A donor in a parabolic dot

The confinement has ω_x = 0.1, ω_y = 0.1 and ω_z = 0.5. In effective atomic units and without spin, H = ½p² + 0.005x² + 0.005y² + 0.125z² − 1/r. Enclose E, the lowest level with L_z = m = 1 and even parity under z → −z, in the 3D continuum.

Bounds, including intermediate ones, are rounded outwards (lower ones down, upper ones up). Gaps and percentages come from the printed numbers.

Expanded, H = H₀ − 1/r with H₀ = ½p² + 0.005ρ² + 0.125z², where ρ² = x² + y². Its transverse frequency is 0.1. Its spectrum in the sector starts at E₀ = 2·0.1 + 0.5·0.5 = 0.45.

Dropping the harmonic terms leaves the Coulomb level n = 2, so E ≥ −1/8. The tangent 0.005ρ² ≥ 0.0526 − 0.13875/ρ² turns |m| = 1 into 0.85 and n into 1.85, so dropping the well in z, E ≥ −0.0935. Giving 0.295p² to the attraction puts its level n = 2 at −0.125/0.59. Then H₀ − 0.295p² starts at 0.45·√0.41 ≥ 0.2881. Together, E ≥ 0.0762. From above, the trial function r e^(−λr) with nℓ = 2p has ⟨H⟩ = 0.5λ² − 0.5λ + 0.2175/λ², and λ = 0.97 gives E ≤ 0.2167.

To prove E ≥ ε, show that H − ε has no negative eigenvalue. For a share t of the kinetic energy, write H − ε = [t(p² + λ²)/2 − 1/r] + W. The bracket is diagonal in the Sturmians, which are Coulomb functions with the common exponent λ and ⟨1/r⟩ = 1. Its entries are tλn − 1, with n = radial nodes + ℓ + 1, so only the first few are negative. If W ≥ 0, then W ≥ WP(PWP)⁻¹PW for any projector P (Aronszajn), and with P on a few Sturmians that leaves a finite matrix. For one function φ, with w = ⟨s, Wφ⟩ on each Sturmian s, the determinant changes sign, so that one negative eigenvalue is lifted, if ⟨φ, Wφ⟩ + Σw²/(tλn − 1) < 0. Sturmians left out of a table have w = 0.

Take t = 0.352, λ = 1.2 and ε = 0.108. Then H₀ − 0.176p² starts at 0.45·√0.648 ≥ 0.36224. That is at least ε + tλ²/2 = 0.36144, so W ≥ 0. For the single Sturmian φ with nℓ = 2p,
  Wφ = [1.5552/r − 0.828 + 0.005ρ² + 0.125z²]φ.
The table has each operator's element between s and φ at λ = 1. By scaling, w is their sum with the weights −0.828/1.2 = −0.69, 0.005/1.2³ ≈ 0.0028935 and 0.125/1.2³ ≈ 0.072338, plus 1.5552 for s = φ.
s (nℓ) | overlap | ρ² | z² | w | tλn − 1 | w²/(tλn − 1)
2p | 2 | 12 | 3 | 0.4269 | −0.1552 | −1.174
3p | −1 | −18 | −9/2 | 0.3124 | 0.2672 | 0.3652
4p | 0 | 18√10/5 | 9√10/10 | 0.2388 | 0.6896 | 0.08269
4f | 0 | −8√15/5 | 8√15/5 | 0.4303 | 0.6896 | 0.2685
5p | 0 | −6√5/5 | −3√5/10 | −0.05629 | 1.112 | 0.0028
5f | 0 | 2√30/5 | −2√30/5 | −0.1521 | 1.112 | 0.02080
The last column and ⟨φ, Wφ⟩ = 0.4269 add up to −0.0071 < 0. That lifts the bracket's only negative entry, so E ≥ 0.108.

A mixture φ = Σ c·s does better, at t = 0.3, λ = 1.3 and ε = 0.119. Then H₀ − 0.15p² starts at 0.45·√0.7 ≥ 0.37649. That covers ε + tλ²/2 = 0.3725. With ⟨X⟩ for ⟨s, Xφ⟩ at λ = 1.3,
  w = ⟨s, Wφ⟩ = 0.91·n·c − 0.964⟨1⟩ + 0.005⟨ρ²⟩ + 0.125⟨z²⟩.
s (nℓ) | c | ⟨1⟩ | ⟨ρ²⟩ | ⟨z²⟩ | w | tλn − 1 | w²/(tλn − 1)
2p | 20 | 35.385 | 158.86 | 32.663 | 7.166 | −0.22 | −233.4
3p | −6 | −28.015 | −283.14 | −53.157 | 2.566 | 0.17 | 38.73
4p | −1 | 4.221 | 222.3 | 33.28 | −2.438 | 0.56 | 10.61
4f | −2 | −6.154 | −133.5 | 51.57 | 4.431 | 0.56 | 35.06
5p | 0 | 1.632 | −67.04 | −0.9936 | −2.033 | 0.95 | 4.351
5f | 0 | 2.176 | 90.83 | −3.930 | −2.135 | 0.95 | 4.798
6p | 0 | 0 | −6.500 | −7.584 | −0.9805 | 1.34 | 0.72
6f | 0 | 0 | −21.16 | −19.80 | −2.581 | 1.34 | 4.971
6h | 0 | 0 | 29.20 | −29.20 | −3.504 | 1.34 | 9.163
7p | 0 | 0 | 5.709 | 2.370 | 0.3248 | 1.73 | 0.061
7f | 0 | 0 | 0.3249 | 7.154 | 0.8959 | 1.73 | 0.46
7h | 0 | 0 | −8.428 | 8.428 | 1.011 | 1.73 | 0.59
Here Σ cw = 121.5 and the last column sums to −123.9. Their total is negative, so E ≥ 0.119.

Now P takes all Sturmians with n ≤ N. The upper bound is Rayleigh–Ritz's in the same shells, with its own λ, and both are checked in interval arithmetic.
N | functions | λ | t | lower | upper | gap/binding | seconds, given λ
2 | 1 | 1.2 | 0.352 | 0.108 | 0.218 | 0.34 | 0.009
3 | 2 | 0.95 | 0.468 | 0.1169 | 0.196 | 0.24 | 0.01
4 | 4 | 1.3 | 0.301 | 0.1213 | 0.140 | 0.058 | 0.01
6 | 9 | 1.5 | 0.2384 | 0.12445 | 0.1276 | 0.0097 | 0.01
8 | 16 | 1.5 | 0.2379 | 0.12515 | 0.12566 | 0.0016 | 0.02
11 | 30 | 1.5 | 0.2378 | 0.1253090 | 0.125358 | 1.5e-4 | 0.02
15 | 56 | 2 | 0.1453 | 0.1253147 | 0.12531832 | 1.1e-5 | 0.04
21 | 110 | 3 | 0.06865 | 0.125317347 | 0.125317410 | 1.9e-7 | 0.08
The binding energy obeys 0.324682590 ≤ E₀ − E ≤ 0.324682653, and relative gaps use its lower end. The earlier lower bounds fall short of the best upper one by 77% (free atom), 67% (tangent), 15% (shared kinetic energy), 5.3% (one-function projection) and 1.9% (mixture).

Keeping only the lowest angular momenta, at N = 15 and the same λ, with t searched afresh:
max ℓ | its weight in ψ at N = 21 (uncertified) | lower | upper
1 | 0.9167 | 0.103 | 0.191
3 | 0.0746 | 0.1227 | 0.136
5 | 0.0077 | 0.12497 | 0.1270
7 | 8.5e-4 | 0.125265 | 0.12558
9 | 9.7e-5 | 0.125306 | 0.125356

The best Ritz function's moments (uncertified), with the first trial's in brackets, are ⟨1/r⟩ ≈ 0.396 (0.485), ⟨ρ²⟩ ≈ 9.71 (6.38) and ⟨z²⟩ ≈ 0.904 (1.59).

Varying a factor on the confining frequencies:
factor | E₀ | binding at least | at most
0.3 | 0.135 | 0.21332 | 0.21333
0.7 | 0.315 | 0.28353 | 0.28356
1 | 0.45 | 0.32468 | 0.32469
1.4 | 0.63 | 0.37149 | 0.37150

The sector's lowest level of H + gρ² is concave in g, and its slope is the mean ⟨ρ²⟩. So the chords between lower bounds at ±g and E ≤ 0.125317410 enclose that mean.
g | lower at g | lower at −g | mean ≥ | ≤
0.002 | 0.143857630 | 0.104730061 | 9.2 | 10.3
0.0001 | 0.126286311 | 0.124343377 | 9.689 | 9.741
0.00002 | 0.125511536 | 0.125122949 | 9.706 | 9.724